The spin population of Ga in triplet GaAs from energy bounds alone

GaAs has a bond of 2.59 Å, with z pointing from Ga to As. Ĥ is the Coulomb Hamiltonian of 8 electrons (56 more are frozen) in 8 orbitals: 13σ² 14σ² 15σ² 7π² of Hartree–Fock (ROHF) in cc-pVTZ, and the 3 virtual combinations closest to the STO-3G space. Its rounded integrals define a finite-basis problem, not the continuum one. Energies are in mEh, with totals counted from E(ROHF) = −4157.526 Eh. The spin-averaged Fock levels are 13σ −699 (87% on As), 14σ −448 (73% on Ga), 15σ −271, 7π −148 (94% on As), 8π 122 (94% on Ga) and 16σ 264 (65% on Ga). Percentages are uncertified weights of orbitals on atoms and, below, of vectors in excitations i → a of the ROHF determinant (only the largest are listed).

ψ is the lowest of 584 ³A₂ states (in C₂v), and A is the spin population of Ga, n↑ − n↓ on that atom for the largest S_z. Operators are projected on these states. Atomic orbitals are the valence STO-3G functions, projected on the active orbitals and Löwdin-orthogonalized. Enclose ⟨A⟩ in ψ from the concavity of the lowest energy of Ĥ + λA, using a sharp floor under the second level and these trial states, found anew at each λ in fixed orbitals: Ritz vectors in the Hartree–Fock determinant's Krylov spaces. Bounds are rounded outwards. Widths are taken from the printed bounds; other table entries, intermediate steps and diagnostics use unrounded values.

As exceptions, the worked example's bounds on ⟨A⟩, its δ, each λ* and ratios quoted in the text come from the printed numbers. The Ritz bound U is rounded up, and Temple's L down.

The ROHF value is 0.109. A's spectrum lies between A₋ = −2 and A₊ = 4. With ψ as a trial state, the lowest ³A₂ level of Ĥ + λ(A − 0.11) obeys E₀(λ) ≤ E₀(0) + λ(⟨A⟩ − 0.11). So ⟨A⟩ is enclosed by a Ritz bound U ≥ E₀(0) and Temple's L = E − σ²/(β − E) ≤ E₀(±λ), where E and σ are a trial state's mean energy and spread. β is the second level (at λ = 0, 87% 15σ² → 7π 8π) rounded down, and is proved by an untimed Cholesky factorization after lifting the lowest state. λ is in mEh.

Krylov 6 (6 functions) has U = −37.232. At λ = 20, L = −38.5598 − 9.0552²/(150 + 38.5598) ≈ −38.995, so ⟨A⟩ ≥ 0.11 + (−38.995 + 37.232)/20 ≈ 0.02. At λ = −20, L = −36.9481 − 9.9892²/(112 + 36.9481) ≈ −37.619, so ⟨A⟩ ≤ 0.11 + (−37.232 + 37.619)/20 ≈ 0.13.
λ | E | σ | β | L | ⟨A⟩
−100 | −49.764 | 26.5 | 6 | −62.346 | ≤ 0.37
−50 | −38.837 | 16.3 | 79 | −41.083 | ≤ 0.19
−20 | −36.948 | 9.99 | 112 | −37.619 | ≤ 0.13
−10 | −36.952 | 8.86 | 122 | −37.446 | ≤ 0.14
−5 | −37.059 | 8.56 | 127 | −37.506 | ≤ 0.17
0 | −37.232 | 8.43 | 132 | −37.653 | –
5 | −37.471 | 8.44 | 136 | −37.882 | ≥ −0.02
10 | −37.773 | 8.57 | 141 | −38.184 | ≥ 0.01
20 | −38.560 | 9.06 | 150 | −38.995 | ≥ 0.02
50 | −42.266 | 10.9 | 175 | −42.809 | ≥ −0.01
100 | −52.142 | 12.2 | 209 | −52.712 | ≥ −0.05

Summed over excited states, the uncertified curvature −E₀″(0) is χ = 2×0.423²/220 (76% 7π → 8π) + 2×0.327²/278 (79% 15σ → 16σ) + 2×0.147²/430 (53% 14σ → 16σ) + … ≈ 0.00274. If the uncertainty δ = U − L(0) = 0.421 and χ stayed constant, ±λ would give a width of 2δ/λ + χλ, which is least, 0.096, at λ* = √(0.842/0.00274) ≈ 18. Of the actual 0.11, rounding aside, about 51% comes from curvature, 42% from the errors of L and the rest from the error of U. Upper bounds E cannot replace L: doing so at λ = ±0.5 would claim [0.06803, 0.06933], and miss the true 0.06966.

For each trial space, trying round λ in a range set by λ*, the excitation gap and A's spread, and with the width in units of 0.0397, the distance from ROHF's 0.1094 to the uncertified true 0.0697:
trial | dimension | ms each | δ | λ* | best λ tried | lower | upper | width
ROHF | 1 | <0.1 | 200 | 380 | 200, −50 | −1.0 | A₊ | 130
Krylov 2 | 2 | 0.4 | 28 | 140 | 100, −50 | −0.3 | 1.0 | 33
Krylov 4 | 4 | 0.7 | 2.2 | 40 | 50, −20 | −0.06 | 0.23 | 7.3
Krylov 6 | 6 | 1 | 0.42 | 18 | ±20 | 0.02 | 0.13 | 2.8
Krylov 8 | 8 | 1 | 0.058 | 6.5 | ±5 | 0.052 | 0.090 | 0.96
Krylov 12 | 12 | 2 | 0.0010 | 0.85 | ±1 | 0.0673 | 0.0722 | 0.12
Krylov 16 | 16 | 2 | 3.8×10⁻⁵ | 0.17 | ±0.2 | 0.06919 | 0.07013 | 0.024

From Krylov 6 to Krylov 16, δ shrinks 11000-fold and the width 120-fold. The ROHF value, 0.109406, is first excluded by Krylov 8, and Krylov 16 proves that correlation in this space lowers ⟨A⟩ by 0.03927 to 0.04022. ⟨A⟩ is positive, as Krylov 6 is the first to prove. Of the uncertified shift, −0.0397, changes of spin occupation (chiefly 13σ +0.003, 7π −0.017, 8π +0.010 and 16σ +0.002) supply 0.0114. The other −0.0511 is off-diagonal, A_pq times the spin density matrix, with its largest terms from 15σ–16σ (2×0.382×(−0.0629) ≈ −0.048), 13σ–16σ (2×0.226×(−0.0426) ≈ −0.019) and 7π–8π (4×0.227×0.0174 ≈ 0.016).

Varying Ga–As, with new orbitals but λ kept near its best value above, Krylov 16 gives:
Ga–As | ROHF value | β − U | δ | λ | lower | upper
2.30 Å | 0.185 | 168 | 3.9×10⁻⁵ | ±0.2 | 0.16694 | 0.16787
2.59 Å | 0.109 | 169 | 3.8×10⁻⁵ | ±0.2 | 0.06919 | 0.07013
3.00 Å | 0.046 | 158 | 0.00012 | ±0.2 | −0.0431 | −0.0412
3.50 Å | 0.014 | 129 | 0.0010 | ±1 | −0.1504 | −0.1449
4.10 Å | 0.003 | 90 | 0.0076 | ±1 | −0.253 | −0.233

So ⟨A⟩ falls at each step from 2.30 Å to 4.10 Å, and it has opposite signs at 2.59 Å and 3.00 Å.